Raising a lower bound a few operators at a time: 5 electrons in 6 orbitals of the carbon dioxide anion with its O1–C and C–O3 bonds stretched to 3.00 Å

The carbon dioxide anion (CO₂⁻, SMILES O=[C][O-], with its heavy atoms numbered from the left), with its O1–C and C–O3 bonds stretched from 1.25 to 3.00 Å. It lies in the yz plane. We keep 5 electrons in 6 delocalized ROHF/6-31G* orbitals of the doublet, named by their main parts, and freeze the other 18. Filled in the mean field: 1 = s(C), 2 = σ(O1–C–O3). Half filled: 3 = pz(C). Empty: 4 = σ*(O1–C) − σ*(C–O3), 5 = σ*(O1–C) + σ*(C–O3), 6 = px(C).

Let a_p and b_p remove an up and a down electron from orbital p, and E_pq = a_p†a_q + b_p†b_q. Then H = Σ h_pq E_pq + ½ Σ (pq|rs) (E_pq E_rs − δ_qr E_ps) is defined by these rounded integrals, with h_pq = h_qp and (pq|rs) = (qp|rs) = (rs|pq). Any others are set to zero. That can drop small repulsion integrals, apart from their mean field, which we add to h. With that and the rounding, this H is only a model of the active space. Energies are in millihartree.
h11 = −2278, h22 = −1585, h33 = −1907, h44 = −756, h55 = −1053, h66 = −1971, h13 = 4, h14 = 107, h25 = 489, h34 = 111
(11|11) = 561, (11|22) = 427, (11|33) = 539, (11|44) = 190, (11|55) = 290, (11|66) = 562, (22|22) = 380, (22|33) = 401, (22|44) = 250, (22|55) = 307, (22|66) = 413, (33|33) = 557, (33|44) = 189, (33|55) = 278, (33|66) = 522, (44|44) = 444, (44|55) = 384, (44|66) = 185, (55|55) = 370, (55|66) = 282, (66|66) = 609
(12|12) = 80, (13|13) = 112, (14|14) = 5, (15|15) = 32, (16|16) = 116, (23|23) = 21, (24|24) = 77, (25|25) = 113, (26|26) = 20, (34|34) = 8, (35|35) = 10, (36|36) = 30, (45|45) = 261, (56|56) = 9
(11|13) = −4, (11|14) = −33, (11|25) = −157, (11|34) = −39, (22|13) = 4, (22|14) = −16, (22|25) = −88, (22|34) = −18, (33|13) = −4, (33|14) = −31, (33|25) = −141, (33|34) = −41, (44|13) = 16, (44|14) = 14, (44|25) = 99, (44|34) = 22, (55|13) = 8, (55|14) = 2, (55|25) = 28, (55|34) = 7, (66|13) = −3, (66|14) = −34, (66|25) = −152, (66|34) = −38
(12|15) = −48, (12|23) = 4, (12|24) = 14, (12|35) = 4, (12|45) = 34, (13|14) = −11, (13|25) = 8, (13|34) = −8, (14|25) = 19, (14|34) = 6, (15|24) = 5, (15|45) = 2, (16|46) = −11, (23|24) = 8, (23|35) = −11, (23|45) = 19, (24|35) = 13, (24|45) = 140, (25|34) = 24, (26|56) = −13, (35|45) = 21, (36|46) = −3

E₀ is the lowest energy of this finite-basis H for 5 electrons with total spin 1/2. ⟨H⟩ is linear in the moments γ_pq = ⟨E_pq⟩ and Γ(pq|rs) = ⟨E_pq E_rs⟩ − δ_qr γ_ps, the spin-free one- and two-electron reduced density matrices (RDMs). As H is real, we can take the state to be real, with γ_pq = γ_qp and Γ(pq|rs) = Γ(rs|pq) = Γ(qp|sr). Minimizing ⟨H⟩ over all values of the moments that meet a chosen set of necessary conditions is a semidefinite program, and gives a lower bound (the variational 2-RDM method, or bootstrap).

Our operators are the excitations E_pq, the triplet excitations M_pq = √6 b_p†a_q, the singlet pairs S_pq = b_q a_p + b_p a_q, the triplet pairs T_pq = √6 a_q a_p, the hole pairs S† and T†, and c_p = √2 a_p and c†. The square roots only clear fractions. Averaging a state over all directions of its spin leaves γ and Γ unchanged, so we always do so, for trial states too. Then γ and Γ determine the averages of our operators' products. Normal ordering gives
⟨E_pq†E_rs⟩ = δ_pr γ_qs + Γ(qp|rs)
⟨M_pq†M_rs⟩ = 3δ_pr γ_qs − Γ(qp|rs) − 2Γ(qs|rp)
⟨S_pq†S_rs⟩ = Γ(pr|qs) + Γ(ps|qr)
⟨T_pq†T_rs⟩ = Γ(pr|qs) − Γ(ps|qr)
For holes, add 2δ_pq w_rs + 2δ_rs w_pq − δ_ps w_rq − δ_rq w_ps to each Γ(pq|rs), where w = δ − γ.

The N-representability conditions that we impose are:
- Sum rules, two for the number of electrons and one for the total spin: Σ γ_pp = 5, Σ_r Γ(pq|rr) = 4γ_pq and Σ Γ(pq|qp) = −4.
- Box bounds: 0 ≤ γ_pp ≤ 2, 0 ≤ Γ(pp|qq) ≤ 4, and any other γ is within ±1 and Γ within ±2.
- ⟨A†A⟩ ≥ 0 for each single operator A above.
- The square O†O has ⟨O†O⟩ ≥ 0 for every real combination O of the operators in a chosen basis, so that their moment matrix ⟨A†B⟩ is positive semidefinite. It has a block for each type of operator, and the constant 1 counts as type E. Complete blocks give the P (S, T), Q (S†, T†) and G (E, M) conditions.

This H is small enough to diagonalize, so we do that first. To make a trial state, we take the main kets of the exact lowest state, and optimize and round their amplitudes. This trial state, which we don't normalize, gives an upper bound. In its kets, pq creates the singlet pair a_p†b_q† + a_q†b_p†, pp creates a_p†b_p†, and a lone p creates a_p†.
ψ = 50|11 22 6⟩ + 18|11 25 6⟩ − 17|11 55 6⟩ + 13|11 26 5⟩ − 9|11 34 6⟩ − 7|22 33 6⟩ − 4|11 33 6⟩ − 4|11 44 6⟩ − 3|11 36 4⟩ + 3|33 55 6⟩ − 2|22 46 1⟩ + 2|33 56 2⟩ − |14 25 6⟩ + |22 34 6⟩
Its energy is U ≈ −5469.733, and its correlation energy, counted from its first ket, is 76. The orbitals hold 1.96, 1.59, 0.08, 0.05, 0.32 and 1.00 electrons. By the gap we mean U minus the lower bound, and by a gain or loss a rise or fall of the lower bound. We also solve with complete blocks beforehand, and use that bound and E₀ to judge our progress and decide when to stop.

We start with the operators that come nearest to annihilating ψ, those whose ⟨A†A⟩ in ψ is under 0.3 times its average over all states with this number and spin:
Block E: E12, E13, E14, E15, E16, E23, E24, E26, E33, E34, E43, E44, E53, E54, E63, E64
Block M: M11, M12, M13, M14, M15, M16, M23, M24, M33, M34, M43, M44, M53, M54, M63, M64, M65
Block S: all but S11, S12, S15, S16, S22, S25, S26, S55 and S56
Block S†: S11†, S12†, S13†, S14†, S15†, S16†, S26†, S66†
Block T: all but T12, T15, T16, T26 and T56
Block T†: T12†, T13†, T14†, T15†, T16†, T25†
Block c: c3, c4
Block c†: c1†
The bound is then −9772.

At each step we look for single operators or small groups that would rule out the current minimizer, and shortlist them, mainly by cheap estimates that use ψ. We try each candidate by solving again, and keep the one that raises the bound most per operator. Those that we show or work through are picked afterwards: the winner, and a sample that favours large gains and violations. Choices are made before rounding, and ties or very near ties are broken arbitrarily. Gains, losses and computed bounds follow from the rounded gaps, so a very small gain or loss shows as zero. Moments, matrix entries, weights and other diagnostics are each rounded from unrounded values, so they can disagree in the last digits, or show as zero when small. Numbers are computed in floating point unless they are called proved. Proved bounds are rounded outwards, and the windows between them come from the printed numbers, as do percentages. By the minimizer we mean the optimal moments, taken near their analytic centre if they aren't unique.

In tables, O combines the new operators, and perhaps some already in the basis, so that its square has a negative average at the minimizer.

Steps 1 to 5, showing only what we keep:
step | gap | add | O | ⟨O†O⟩ | in ψ | gain
1 | 4302 | M45 | M45 − 0.7 M12 − 0.7 M15 | −16 | 1.0 | 1135
2 | 3167 | E21 | E21 + 0.8 E23 + 0.7 E24 | −5.3 | 0.48 | 449
3 | 2718 | M42 | M42 − 0.9 M15 | −10 | 4.6 | 352
4 | 2366 | E25, E52, E55, E66 | E25 + E52 − 0.8 E66 + 0.7 E55 | −15 | 0.8 | 1278
5 | 1088 | S11 | S11 + 0.9 S33 + 0.9 S44 | −11 | 3.1 | 219

The dual solution is a certificate: it writes ⟨H⟩ as the bound plus nonnegative terms, such as weighted squares. A term's slack is its value in ψ, so the slacks add up to the gap and show where the bound, or ψ, falls short. In a tight certificate, an operator's square can therefore have a large weight only if the operator nearly annihilates ψ. A certificate's split into squares isn't unique, so squares that we quote in different places can come from different splits.

Step 6. The gap is 869. We try 29 candidates, and show 13.
(a) The minimizer has Γ(15|15) = −2 (−0.01 in ψ; coefficient 32 in ⟨H⟩, counting every term with this moment), γ11 = 1.61, γ55 = 0.68, Γ(11|11) = 1.58 and Γ(55|55) = 0.20. For O = S11† + 0.9 S55†,
⟨O†O⟩ = [4 − 4γ11 + 2Γ(11|11)] + 0.81[4 − 4γ55 + 2Γ(55|55)] + 3.6Γ(15|15) = 0.72 + 1.36 − 7.20 = −5.12, against 2.5 in ψ.
Adding S55† would constrain Γ(15|15) and Γ(56|56), whose box-bound terms have slack 64 + 18 = 82. It gains 74.
(b) The minimizer has Γ(26|26) = −2 (0.00 in ψ; coefficient 20 in ⟨H⟩) and Γ(26|56) = 2 (0.00 in ψ; coefficient −26 in ⟨H⟩). For A = S66, B = S22, C = S25 and D = S55,
⟨A†A⟩ = 2Γ(66|66) = 0.77
⟨A†B⟩ = 2Γ(26|26) = −4, ⟨B†B⟩ = 2Γ(22|22) = 0
⟨A†C⟩ = 2Γ(26|56) = 4, ⟨B†C⟩ = 2Γ(22|25) = 3.25, ⟨C†C⟩ = Γ(22|55) + Γ(25|52) = 0.42
⟨A†D⟩ = 2Γ(56|56) = −4, ⟨B†D⟩ = 2Γ(25|25) = −0.66, ⟨C†D⟩ = 2Γ(25|55) = −1.24, ⟨D†D⟩ = 2Γ(55|55) = 0.41
So O = A + 0.9B − 0.8C + 0.4D has ⟨O†O⟩ = −20, against 1.0 in ψ.
Adding S22, S25 and S55 would constrain Γ(15|15), Γ(26|56), Γ(23|53), Γ(26|26) and 3 more, whose box-bound terms have slack 64 + 52 + 45 + 40 + 78 = 279. They gain 560, and separately they gain 105, 151 and 158.
Gains from other candidates: E11 → 76; E31 → 31; E32 → 90; E46 → 41; M32 → 89; M35 → 73; M66 → 59; S22 and S25 → 294; S25 → 151; S55 → 158; S33† → 48.
We keep S22, S25 and S55. To see why S55 and S22 go together, note that S55|11 55 6⟩ = S22|11 22 6⟩. These kets have amplitudes −17 and 50 in ψ, so they cancel in S55 + 0.34 S22. Its square averages to 0.0017 in ψ, against 0.34 for S55 alone. The new certificate has S22 in the square of S55 + 0.93 S44 + 0.82 S22 + 0.26 S33 + …, with weight 25, and its cross terms with S22 supply all of the coefficient 21 of Γ(23|23) in ⟨H⟩.

Step 7. The gap is 309. We try 29 candidates, and show 8.
Slack in each block or other part of the certificate, leaving out any that rounds to zero: box bounds 90, single operators 39, E 23, M 19, S 128, S† 6, T 4.
Terms with most slack, taking at most one from each block: the square of S11 + 0.8 S33 + 0.41 S66 + 0.36 S22 + … with weight 34 has 108; 26(2 − Γ(26|65)) has 45; 22(2 − Γ(16|64)) has 43.
(a) The minimizer has γ33 = 1.82 (0.08 in ψ), Γ(13|13) = −1.74 (−0.26 in ψ; coefficient 112 in ⟨H⟩), γ11 = 1.88, Γ(11|11) = 1.87 and Γ(33|33) = 1.65. For O = S11† + S33†,
⟨O†O⟩ = [4 − 4γ11 + 2Γ(11|11)] + [4 − 4γ33 + 2Γ(33|33)] + 4Γ(13|13) = 0.22 + 0.02 − 6.96 = −6.72, against 2.8 in ψ.
Adding S33† gains 99.
(b) The minimizer has Γ(26|65) = 2 (0.27 in ψ; coefficient −26 in ⟨H⟩), γ66 = 0.13 (1.00 in ψ), Γ(26|62) = −0.09 and Γ(56|65) = 0. For O = E26 − E56,
⟨O†O⟩ = [γ66 + Γ(26|62)] + [γ66 + Γ(56|65)] − 2Γ(26|65) = 0.04 + 0.13 − 4.00 = −3.83, against 0.65 in ψ.
Adding E56 gains 48.
(c) The minimizer has Γ(11|33) = 3.51 (0.09 in ψ) and Γ(13|31) = −1.81. For O = M13 − M31,
⟨O†O⟩ = [3γ33 − 2Γ(11|33) − Γ(13|31)] + [3γ11 − 2Γ(11|33) − Γ(13|31)] + 6Γ(13|13) = 0.25 + 0.43 − 10.44 = −9.76, against 4.3 in ψ.
Adding M31 gains 76.
Gains from other candidates: the constant → 2; E46 → 43; M25, M41 and M66 → 105; M66 → 44; S25† → 7.
We keep S33†, which puts a singlet pair into pz(C).

Step 8. The gap is 210.1. We try 30 candidates.
The off-diagonal moments that lower the minimizer's energy most, relative to ψ, are γ25 = 0.06 (0.22 in ψ; coefficient 978 in ⟨H⟩), Γ(13|31) = −1.01 (−0.04 in ψ; coefficient 112 in ⟨H⟩), Γ(16|16) = −0.40 (0.00 in ψ; coefficient 116 in ⟨H⟩) and Γ(26|65) = 2 (0.27 in ψ; coefficient −26 in ⟨H⟩).
As a check, we then solve for each operator not yet in block E, with these gains: the constant → 0.6; E11 → 0.2; E22 → 2.2; E31 → 7.0; E32 → 0.5; E35 → 1.9; E36 → 0.0; E41 → 6.5; E42 → 2.4; E45 → 11.5; E46 → 40.7; E51 → 5.4; E56 → 37.9; E61 → 29.1; E62 → 0.0; E65 → 0.0.
And for each not yet in block M: M21 → 1.2; M22 → 2.3; M25 → 11.8; M26 → 0.0; M31 → 7.2; M32 → 0.0; M35 → 2.2; M36 → 0.0; M41 → 3.5; M46 → 18.5; M51 → 4.1; M52 → 1.4; M55 → 3.1; M56 → 0.0; M61 → 4.1; M62 → 7.9; M66 → 44.4.
And for each not yet in block S†: S22† → 5.1; S23† → 0.5; S24† → 1.9; S25† → 6.0; S34† → 9.3; S35† → 0.0; S36† → 0.0; S44† → 0.6; S45† → 2.4; S46† → 41.1; S55† → 6.1; S56† → 29.3.
The best of these is also the best of our candidates. We keep M66, which flips the spin in px(C). The new certificate has M66 in the square of M14 − 0.54 M11 + 0.24 M66 + 0.22 M44 + …, with weight 23, and its cross terms with M66 supply all of the coefficient −22 of Γ(16|64) in ⟨H⟩.

Step 9. The gap is 165.7. We try 27 candidates, and show 9.
Terms with most slack: 26(2 − Γ(26|65)) has 45; the square of S55 + 0.85 S22 + 0.84 S11 + 0.65 S66 + … with weight 10 has 28.
(a) The minimizer has Γ(26|65) = 2 (0.27 in ψ; coefficient −26 in ⟨H⟩), γ22 = 0.69 (1.59 in ψ), γ66 = 0.69, Γ(22|55) = 0.08, Γ(25|52) = 0.03, Γ(25|66) = 0.22 and Γ(66|66) = 0.10. For O = M52 + M66,
⟨O†O⟩ = [3γ22 − 2Γ(22|55) − Γ(25|52)] + [3γ66 − 3Γ(66|66)] − 2[Γ(25|66) + 2Γ(26|65)] = 1.88 + 1.77 − 8.44 = −4.79, against 6.0 in ψ.
Adding M52 gains 34.4.
(b) The minimizer has γ55 = 0.28. For O = M25 + 0.9 M66,
⟨O†O⟩ = [3γ55 − 2Γ(22|55) − Γ(25|52)] + 0.81[3γ66 − 3Γ(66|66)] − 1.8[Γ(25|66) + 2Γ(26|65)] = 0.65 + 1.43 − 7.60 = −5.52, against 1.7 in ψ.
Adding M25 gains 54.0.
(c) The minimizer has Γ(26|62) = −0.58 and Γ(56|65) = 0. For O = E26 − 0.9 E56,
⟨O†O⟩ = [γ66 + Γ(26|62)] + 0.81[γ66 + Γ(56|65)] − 1.8Γ(26|65) = 0.11 + 0.56 − 3.60 = −2.93, against 0.51 in ψ.
Adding E56 gains 37.4.
Gains from other candidates: E31 → 7.0; E41 → 7.4; E62 and E65 → 43.6; M62 → 7.7; S25† → 5.7; S56† → 29.5.
We keep M25.

If a square averages to −v at the minimizer, forcing it up to zero should raise the bound by about kv²/2, where k is its stiffness. A new operator often gains more than that, since it allows other squares too. One extra solve gives the stiffness of every square: 1/k = gᵀ(∇²Φ)⁻¹g, where g is the gradient of that average with respect to the independent moments, and Φ = −μ Σ log det is the interior-point solver's barrier, summed over the blocks and scalar inequalities, at the central path's point with μ = gap/200. These estimates can be a poor guide, so we leave them out at steps where box bounds account for much of the gap.

Step 10. The gap is 111.7. We try 29 candidates, and show 9.
Terms with most slack: the square of S55 + 0.99 S11 − 0.81 S25 + 0.65 S66 + … with weight 8.9 has 28; the square of M11 − 0.48 M25 − 0.44 M66 − 0.31 M14 + … with weight 33 has 13; the square of S11† + 0.39 S66† + 0.38 S33† − 0.27 S13† + … with weight 55 has 12.
(a) The minimizer has Γ(15|15) = −0.87 (−0.01 in ψ; coefficient 32 in ⟨H⟩), γ11 = 1.82, γ55 = 0.46, Γ(11|55) = 0.68 and Γ(15|51) = −0.26. For O = M15 − 0.5 M51,
⟨O†O⟩ = [3γ55 − 2Γ(11|55) − Γ(15|51)] + 0.25[3γ11 − 2Γ(11|55) − Γ(15|51)] + 3Γ(15|15) = 0.28 + 1.09 − 2.61 = −1.24, against 1.2 in ψ.
Adding M51 would give the enlarged matrix the lowest eigenvalue −1.3, whose eigenvector's square has stiffness 8.8, which suggests a gain of 7.4. It gains 10.0.
(b) The minimizer has Γ(11|11) = 1.80 and Γ(55|55) = 0.46. For O = S11† + 0.5 S55†,
⟨O†O⟩ = [4 − 4γ11 + 2Γ(11|11)] + 0.25[4 − 4γ55 + 2Γ(55|55)] + 2Γ(15|15) = 0.32 + 0.77 − 1.74 = −0.65, against 0.83 in ψ.
Adding S55† would give eigenvalue −0.60 and stiffness 39, so we expect 7.0. It gains 12.0.
(c) The minimizer has Γ(15|24) = −0.63 (0.03 in ψ; coefficient 10 in ⟨H⟩), Γ(11|44) = 0.51 (0.09 in ψ), γ22 = 0.82 (1.59 in ψ), γ44 = 0.33, Γ(14|25) = −0.05, Γ(14|41) = −0.17, Γ(22|55) = 0.10 and Γ(25|52) = 0.07. For O = M14 − 0.5 M52,
⟨O†O⟩ = [3γ44 − 2Γ(11|44) − Γ(14|41)] + 0.25[3γ22 − 2Γ(22|55) − Γ(25|52)] + [Γ(14|25) + 2Γ(15|24)] = 0.14 + 0.55 − 1.31 = −0.62, against 1.1 in ψ.
Adding M52 would give eigenvalue −0.69 and stiffness 3.9, so we expect 0.9. It gains 3.3.
Gains from other candidates: E22 → 3.9; E31 → 7.4; E51 → 11.3; M41 → 6.9; M55 → 7.7; S26 and S56 → 11.1.
We keep S55†.

Step 11. The gap is 99.7. We try 29 candidates, and show 11.
(a) The minimizer has Γ(13|31) = −0.74 (−0.04 in ψ; coefficient 112 in ⟨H⟩), Γ(13|14) = 0.53 (0.03 in ψ; coefficient −22 in ⟨H⟩), γ11 = 1.75, γ33 = 0.76, γ34 = 0.06, γ44 = 0.34, Γ(13|13) = −0.33, Γ(13|41) = −0.06 and Γ(14|41) = −0.14. For O = E13 − 0.9 E14 + 0.7 E31,
⟨O†O⟩ = [γ33 + Γ(13|31)] + 0.81[γ44 + Γ(14|41)] + 0.49[γ11 + Γ(13|31)] − 1.8[γ34 + Γ(13|41)] + 1.4Γ(13|13) − 1.26Γ(13|14) = 0.02 + 0.16 + 0.49 + 0.00 − 0.46 − 0.67 = −0.46, against 0.58 in ψ.
Adding E31 would give eigenvalue −0.28 and stiffness 150, so we expect 5.9. It gains 8.3.
(b) The minimizer has Γ(15|54) = 0.47 (0.01 in ψ; coefficient 4 in ⟨H⟩), Γ(14|55) = −0.34 (−0.01 in ψ; coefficient 4 in ⟨H⟩), Γ(11|55) = 0.44, Γ(15|51) = −0.20, Γ(44|55) = 0.03 and Γ(45|54) = 0.02. For O = T45 + 0.7 T15,
⟨O†O⟩ = [Γ(44|55) − Γ(45|54)] + 0.49[Γ(11|55) − Γ(15|51)] + 1.4[Γ(14|55) − Γ(15|54)] = 0.01 + 0.31 − 1.13 = −0.81, against 0.43 in ψ.
Adding T15 would give eigenvalue −0.61 and stiffness 18, so we expect 3.3. It gains 5.7.
(c) The minimizer has Γ(12|12) = −0.35 (0.01 in ψ; coefficient 80 in ⟨H⟩), Γ(11|11) = 1.73 (1.95 in ψ), γ11 = 1.750, γ22 = 0.96, Γ(22|22) = 0.72, Γ(23|23) = −0.28 and Γ(33|33) = 0.25. For O = S11† + 0.5 S22† + 0.5 S33†,
⟨O†O⟩ = [4 − 4γ11 + 2Γ(11|11)] + 0.25[4 − 4γ22 + 2Γ(22|22)] + 0.25[4 − 4γ33 + 2Γ(33|33)] + 2Γ(12|12) + 2Γ(13|13) + Γ(23|23) = 0.46 + 0.40 + 0.37 − 0.70 − 0.66 − 0.28 = −0.41, against 0.53 in ψ.
Adding S22† would give eigenvalue −0.47 and stiffness 80, so we expect 8.8. It gains 9.3.
Gains from other candidates: E22 → 1.7; E22, E31 and E41 → 11.7; E46 → 2.0; M31 → 4.8; M41 → 1.2; M55 → 3.7; S26 and S56 → 6.6; S34† → 6.6.
We keep S22†, which puts a singlet pair into σ(O1–C–O3). The new certificate has S22† in the square of S11† + 0.42 S66† + 0.37 S33† + 0.19 S22† + …, with weight 62, and its cross terms with S22† supply 47 of the coefficient 80 of Γ(12|12) in ⟨H⟩.

Step 12. The gap is 90.4. We try 30 candidates, and show 6.
Off the diagonal, the energy is lowered most by Γ(13|31) = −0.74 (−0.04 in ψ; coefficient 112 in ⟨H⟩), Γ(25|33) = 0.15 (0.00 in ψ; coefficient −282 in ⟨H⟩), Γ(45|45) = −0.11 (0.04 in ψ; coefficient 261 in ⟨H⟩) and Γ(12|15) = 0.38 (0.00 in ψ; coefficient −96 in ⟨H⟩).
add | lowest eigenvector of the enlarged matrix | eigenvalue −v | eigenvector's square in ψ | k | kv²/2 | gain
E22, E41 | 0.6 E13 − 0.5 E14 + 0.4 E22 − 0.3 E41 + … | −0.46 | 0.48 | 23 | 2.4 | 7.4
E31 | 0.8 E14 − 0.4 E31 − 0.3 E13 + 0.2 E55 + … | −0.28 | 0.31 | 99 | 3.9 | 6.2
E41 | 0.8 E13 − 0.4 E41 − 0.3 E14 − 0.2 E55 + … | −0.26 | 0.28 | 110 | 3.7 | 5.9
M55 | 0.7 M55 + 0.5 M14 + 0.3 M33 + 0.3 M44 + … | −0.94 | 0.23 | 6.9 | 3.0 | 6.0
S26, S56 | 0.8 S26 − 0.6 S56 | −0.56 | 0.14 | 75 | 12 | 8.5
S25† | 0.8 S11† − 0.5 S25† + 0.2 S66† + 0.2 S33† + … | −0.28 | 0.10 | 93 | 3.6 | 7.4
We keep S25†.

Step 13. The gap is 83.0. We try 28 candidates, and show 12.
Terms with most slack: the square of M11 − 0.7 M25 − 0.65 M66 − 0.51 M14 + … with weight 15 has 13; the square of S11† + 0.39 S66† + 0.34 S33† − 0.22 S14† + … with weight 69 has 12.
(a) The minimizer has Γ(13|31) = −0.72 (−0.04 in ψ; coefficient 112 in ⟨H⟩), Γ(13|14) = 0.67 (0.03 in ψ; coefficient −22 in ⟨H⟩), γ11 = 1.80, γ33 = 0.76 and Γ(14|41) = −0.16. For O = E13 − 0.4 E41,
⟨O†O⟩ = [γ33 + Γ(13|31)] + 0.16[γ11 + Γ(14|41)] − 0.8Γ(13|14) = 0.04 + 0.26 − 0.54 = −0.24, against 0.32 in ψ.
Adding E41 would give eigenvalue −0.28 and stiffness 120, so we expect 4.7. It gains 6.2.
(b) The minimizer has Γ(11|44) = 0.48 (0.09 in ψ), Γ(11|33) = 1.29 (0.09 in ψ) and γ44 = 0.36. For O = M14 + 0.5 M31,
⟨O†O⟩ = [3γ44 − 2Γ(11|44) − Γ(14|41)] + 0.25[3γ11 − 2Γ(11|33) − Γ(13|31)] − 3Γ(13|14) = 0.28 + 0.89 − 2.01 = −0.84, against 1.4 in ψ.
Adding M31 would give eigenvalue −0.91 and stiffness 3.1, so we expect 1.3. It gains 7.7.
(c) The minimizer has Γ(11|11) = 1.79, Γ(33|44) = 0.35 and Γ(34|43) = 0.32. For O = S11† − 0.7 S34†,
⟨O†O⟩ = [4 − 4γ11 + 2Γ(11|11)] + 0.49[2 − γ33 − γ44 + Γ(33|44) + Γ(34|43)] − 2.8Γ(13|14) = 0.38 + 0.76 − 1.88 = −0.74, against 0.95 in ψ.
Adding S34† would give eigenvalue −0.64 and stiffness 34, so we expect 7.0. It gains 8.7.
Gains from other candidates: the constant → 0.9; E31 → 7.7; E45 → 7.8; E46 → 2.5; M51 → 0.8; M55 → 5.3; S26 and S56 → 9.9; S23† → 0.6; T15 → 6.1.
We keep S34†.

Step 14. The gap is 74.3. We try 27 candidates, and show 7.
Slack by part: single operators 2, E 20, M 27, S 4, S† 18, T 3.
add | eigenvector | −v | in ψ | k | kv²/2 | gain
E31 | 0.9 E13 − 0.3 E14 + 0.3 E31 − 0.2 E55 + … | −0.086 | 0.071 | 360 | 1.3 | 1.8
E45 | 0.6 E45 − 0.6 E15 + 0.5 E12 + 0.2 E54 + … | −0.37 | 0.10 | 33 | 2.3 | 7.4
E56 | 0.9 E26 − 0.4 E56 | −0.31 | 0.095 | 64 | 3.1 | 3.3
M41 | 0.7 M14 − 0.6 M25 − 0.3 M11 + 0.1 M41 + … | −0.069 | 0.27 | 90 | 0.2 | 0.8
M55 | 0.7 M55 + 0.5 M14 + 0.4 M66 + 0.2 M44 + … | −1.0 | 0.37 | 4.1 | 2.1 | 4.1
S46† | 0.9 S16† − 0.3 S46† | −0.16 | 0.11 | 150 | 1.9 | 4.1
T15 | 0.7 T45 + 0.5 T15 + 0.5 T24 − 0.05 T35 + … | −0.60 | 0.24 | 14 | 2.5 | 5.5
We keep E45.

Step 15. The gap is 66.9. We try 29 candidates, and show 12.
(a) The minimizer has Γ(14|55) = −0.15 (−0.01 in ψ; coefficient 4 in ⟨H⟩) and Γ(12|54) = −0.22 (−0.03 in ψ; coefficient 68 in ⟨H⟩). For A = S45, B = S15 and C = S24,
⟨A†A⟩ = Γ(44|55) + Γ(45|54) = 0.10
⟨A†B⟩ = Γ(14|55) + Γ(15|54) = −0.24, ⟨B†B⟩ = Γ(11|55) + Γ(15|51) = 0.28
⟨A†C⟩ = Γ(24|45) + Γ(25|44) = −0.16, ⟨B†C⟩ = Γ(12|54) + Γ(14|52) = −0.10, ⟨C†C⟩ = Γ(22|44) + Γ(24|42) = 0.29
So O = A + 0.7B + 0.5C has ⟨O†O⟩ = −0.26, against 0.15 in ψ.
Adding S15 would give eigenvalue −0.16 and stiffness 29, so we expect 0.4. It gains 5.6.
(b) The minimizer has Γ(26|65) = 0.61 (0.27 in ψ; coefficient −26 in ⟨H⟩) and Γ(56|65) = 0.35 (0.04 in ψ; coefficient 9 in ⟨H⟩). For A = M55, B = M25, C = M66 and D = M33,
⟨A†A⟩ = 3γ55 − 3Γ(55|55) = 0.63
⟨A†B⟩ = −3Γ(25|55) = 0.21, ⟨B†B⟩ = 3γ55 − 2Γ(22|55) − Γ(25|52) = 0.92
⟨A†C⟩ = −Γ(55|66) − 2Γ(56|65) = −1.04, ⟨B†C⟩ = −Γ(25|66) − 2Γ(26|65) = −1.51, ⟨C†C⟩ = 3γ66 − 3Γ(66|66) = 2.68
⟨A†D⟩ = −Γ(33|55) − 2Γ(35|53) = −0.93, ⟨B†D⟩ = −2Γ(23|35) − Γ(25|33) = −0.59, ⟨C†D⟩ = −Γ(33|66) − 2Γ(36|63) = 0.57, ⟨D†D⟩ = 3γ33 − 3Γ(33|33) = 1.91
So O = A + 0.9B + 0.7C + 0.5D has ⟨O†O⟩ = −0.88, against 1.6 in ψ.
Adding M55 would give eigenvalue −0.49 and stiffness 10, so we expect 1.2. It gains 2.0.
Gains from other candidates: the constant → 0.5; E32 → 1.6; E56 → 2.7; E62 and E65 → 3.7; M22 → 3.8; M32 → 0.4; S12 → 3.4; S45† → 0.4; S46† → 1.0; T15 → 1.5.
We keep S15.

Steps 16 and 17, showing only what we keep:
step | gap | add | O | ⟨O†O⟩ | in ψ | gain
16 | 61.3 | M55 | M55 + 0.9 M14 + 0.4 M33 + 0.4 M66 | −0.74 | 0.58 | 3.7
17 | 57.6 | S26, S56 | S26 − 0.9 S56 | −1.2 | 0.16 | 8.3

With 23 operators added, the bound is −5519.0 and the gap is 49.3. We stop here to keep the program small.

To judge what completing one block would gain, we can add up kv²/2 over the negative eigenvectors that it would have at the last minimizer:
block | lowest eigenvalue | Σ kv²/2 | gain
E | −0.39 | 1.9 | 11.4
M | −0.46 | 0.3 | 5.9
S | −0.25 | 0.2 | 1.6
S† | −0.34 | 0.2 | 3.2
T | −0.12 | 0.2 | 0.8
T† | 0.0057 | 0 | 0.0
Completing every block, which gives all of P, Q and G, would leave a gap of 26.86. Adding the T1 and T2 conditions as well, ⟨O†O + OO†⟩ ≥ 0 for every cubic O, would leave 9.14.

To see which of the first 16 choices still matter, we take each out of the final basis in turn:
operators | gain when added | loss if removed now
M45 | 1135 | 1.2
E21 | 449 | 54.2
M42 | 352 | 28.7
E25, E52, E55, E66 | 1278 | 177.5
S11 | 219 | 11.8
S22, S25, S55 | 560 | 257
S33† | 99 | 123.8
M66 | 44.4 | 46.0
M25 | 54.0 | 0.3
S55† | 12.0 | 5.4
S22† | 9.3 | 17.5
S25† | 7.4 | 13.6
S34† | 8.7 | 8.2
E45 | 7.4 | 3.4
S15 | 5.6 | 7.6
M55 | 3.7 | 6.4

The sum-of-squares certificate for the conditions that we chose, rounded to rational numbers and verified in exact arithmetic, proves E₀ ≥ −5519.1. These are some of its main squares:
weight | operator | slack
93 | S44 + 0.69 S55 + 0.69 S25 + 0.22 S22 + … | 0.8
88 | S11† + 0.32 S66† + 0.3 S33† − 0.21 S25† + … | 10.0
42 | E44 + 0.88 E25 + 0.66 E55 − 0.63 E66 + … | 4.1
21 | S25 + 0.2 S55 − 0.15 S22 + 0.15 S34 + … | 0.1
16 | S55 + 0.42 S22 − 0.27 S14 + 0.13 S34 + … | 0.5
16 | S56 − 0.79 S26 | 0.9
Note that S25|11 25 6⟩ = S55|11 55 6⟩ and S25|11 26 5⟩ = −0.5 S55|11 55 6⟩. In ψ, |11 25 6⟩, |11 26 5⟩ and |11 55 6⟩ have amplitudes 18, 13 and −17, so they cancel in S25 + 0.68 S55. Its square averages to 0.0035 in ψ, against 0.15 for S25 alone.
Note that S11†|22 33 6⟩ = S33†|11 22 6⟩. These kets have amplitudes −7 and 50 in ψ, so they cancel in S11† + 0.14 S33†. Its square averages to 0.0042 in ψ, against 0.077 for S11† alone.
Note that S25|11 25 6⟩ = S22|11 22 6⟩ and S25|11 26 5⟩ = −0.5 S22|11 22 6⟩. In ψ, |11 25 6⟩, |11 26 5⟩ and |11 22 6⟩ have amplitudes 18, 13 and 50, so they cancel in S25 − 0.23 S22. Its square averages to 0.0043 in ψ, against 0.15 for S25 alone.

With the trial state, we have proved −5519.1 ≤ E₀ ≤ −5469.7, a window of 49.4, or 65% of ψ's correlation energy. Our earlier diagonalization gave E₀ ≈ −5473.2, so the lower bound is off by 45.9 and the upper by 3.5.